Lower bounds from smaller clusters, for charges (−1, +3, −1, −2) of masses (2, 1, 1, 1) in a plane

Four point charges move in a continuous plane, with H = Σ pᵢ²/2mᵢ + Σᵢ<ⱼ qᵢqⱼ/rᵢⱼ and ħ = 1. Particles 1 to 4 have charges −1, +3, −1, −2 and masses 2, 1, 1, 1. E is the bottom of the spectrum, at zero total momentum. Labels such as 12 name groups of particles. Bound E by splitting H.

Bounds are rounded outwards (lower ones down, upper ones up). Gaps, and percentages of them, come from the printed numbers.

If H is split into pieces, E is at least the sum of their ground energies. An attraction −g/r with kinetic energy νk²/2, where the momentum k is conjugate to the separation, has the ground energy −2g²/ν. An isolated pair has ν = 1/mᵢ + 1/mⱼ:
attracting pairs | g | ν | energy alone
12 | 3 | 1.5 | −12
23 | 3 | 2 | −9
24 | 6 | 2 | −36

Drop the repulsions (13, 14, 34) and divide each particle's kinetic energy equally among its attractions. Rounded down, the pairs get ν₁₂ = 5/6; ν₂₃ = ν₂₄ = 4/3, so E ≥ −2[9/(5/6) + 9/(4/3) + 36/(4/3)] = −89.10. Better, particle 2 gives 0.33 to 12 and 0.67 to 24. Then ν₁₂ = 0.83; ν₂₃ = 1; ν₂₄ = 1.67, and E ≥ −2[9/0.83 + 9/1 + 36/1.67] ≥ −82.81.

At zero total momentum p₁ can be eliminated, and any combination Σcₙpₙ with cⱼ − cᵢ = 1 (and c₁ = 0) is conjugate to the separation of i and j. A semidefinite program picks
k₁₂ = p₂ + 0.638p₃ + 0.77p₄, ν₁₂ = 1.189
k₂₃ = −0.202p₂ + 0.798p₃ − 0.071p₄, ν₂₃ = 1.592
k₂₄ = −0.358p₂ + 0.005p₃ + 0.642p₄, ν₂₄ = 1.908
To three decimals, Σνk² is 1.498p₂² + 1.498p₃² + 1.499p₄² + 0.997p₂·p₃ + p₂·p₄ + p₃·p₄, and twice the kinetic energy is 1.5p₂² + 1.5p₃² + 1.5p₄² + p₂·p₃ + p₂·p₄ + p₃·p₄. Unrounded, the latter minus the former is positive semidefinite. So E ≥ −2[9/1.189 + 9/1.592 + 36/1.908] ≥ −64.19.

A triple can also keep part of a repulsion. Each takes a positive part of the kinetic form, which fixes its three ν (rounded here, with their shares of the isolated values; the rest of each is spent in triples that lack that pair). Its energy is at least inf (hφ)/φ for its Hamiltonian h and any φ > 0 (Barta). Here log φ is a polynomial of 255 terms in compactified distances, and Bernstein expansions verify the infimum. With optimized shares:
123: potential −0.69/r₁₂ − 0.96/r₂₃ + 1/r₁₃, with ν₁₂ = 0.4132 (28%), ν₂₃ = 0.7641 (38%), ν₁₃ = 0.3304 (22%). Its pair 23 alone would have −2.412, and the triple is above −2.479.
124: potential −2.31/r₁₂ − 4.02/r₂₄ + 2/r₁₄, with ν₁₂ = 1.032 (69%), ν₂₄ = 1.341 (67%), ν₁₄ = 0.799 (53%). Its pair 24 alone would have −24.10, and the triple is above −25.567.
234: potential −2.04/r₂₃ − 1.98/r₂₄ + 2/r₃₄, with ν₂₃ = 1.0597 (53%), ν₂₄ = 0.6572 (33%), ν₃₄ = 0.6854 (34%). Its pair 24 alone would have −11.93, and the triple is above −12.204.
So E ≥ −2.479 − 25.567 − 12.204 ≥ −40.25.

From above, 200 correlated Gaussians give E ≤ −39.25, in ball arithmetic. Relative to that energy:
pieces | E ≥ | gap | seconds
pairs, equal shares | −89.10 | 127% | –
pairs, tuned shares | −82.81 | 111% | –
pairs, mixed momenta | −64.19 | 64% | 0.03
triples | −40.25 | 2.5% | 140
Thus −40.25 ≤ E ≤ −39.25, from the row for triples. Triples close 96% of the gap that pairs leave.

The rest is uncertified. The triples' own trial energies add up to −39.90, so up to about 35% of their gap comes from bounding them, and the rest from the splitting. With the repulsions dropped, the best triples would give about −63.1. In the Gaussian state the repulsion is 0.981 (13), 8.16 (14) and 2.36 (34), or 46% of the pairs' gap of 24.94. Each triple's mean in that state exceeds its bound. The last column is the loss, relative to |E|, of the best splitting without that triple and its copies.
triple | mean | excess, over all copies | loss without it
123 | −2.196 | 0.283 | 5.2%
124 | −25.220 | 0.347 | 30%
234 | −11.836 | 0.368 | 19%

The relaxations' optimal ⟨1/r⟩, beside the Gaussian state's:
pairs | coupling | pairs' optimum | triples' optimum | Gaussians
12 | −3 | 10.1 | 5.3 | 5.44
13 | +1 | dropped | 1.4 | 0.981
14 | +2 | dropped | 3.7 | 4.08
23 | −3 | 7.54 | 2.7 | 1.33
24 | −6 | 12.6 | 11 | 11.6
34 | +2 | dropped | 2.0 | 1.18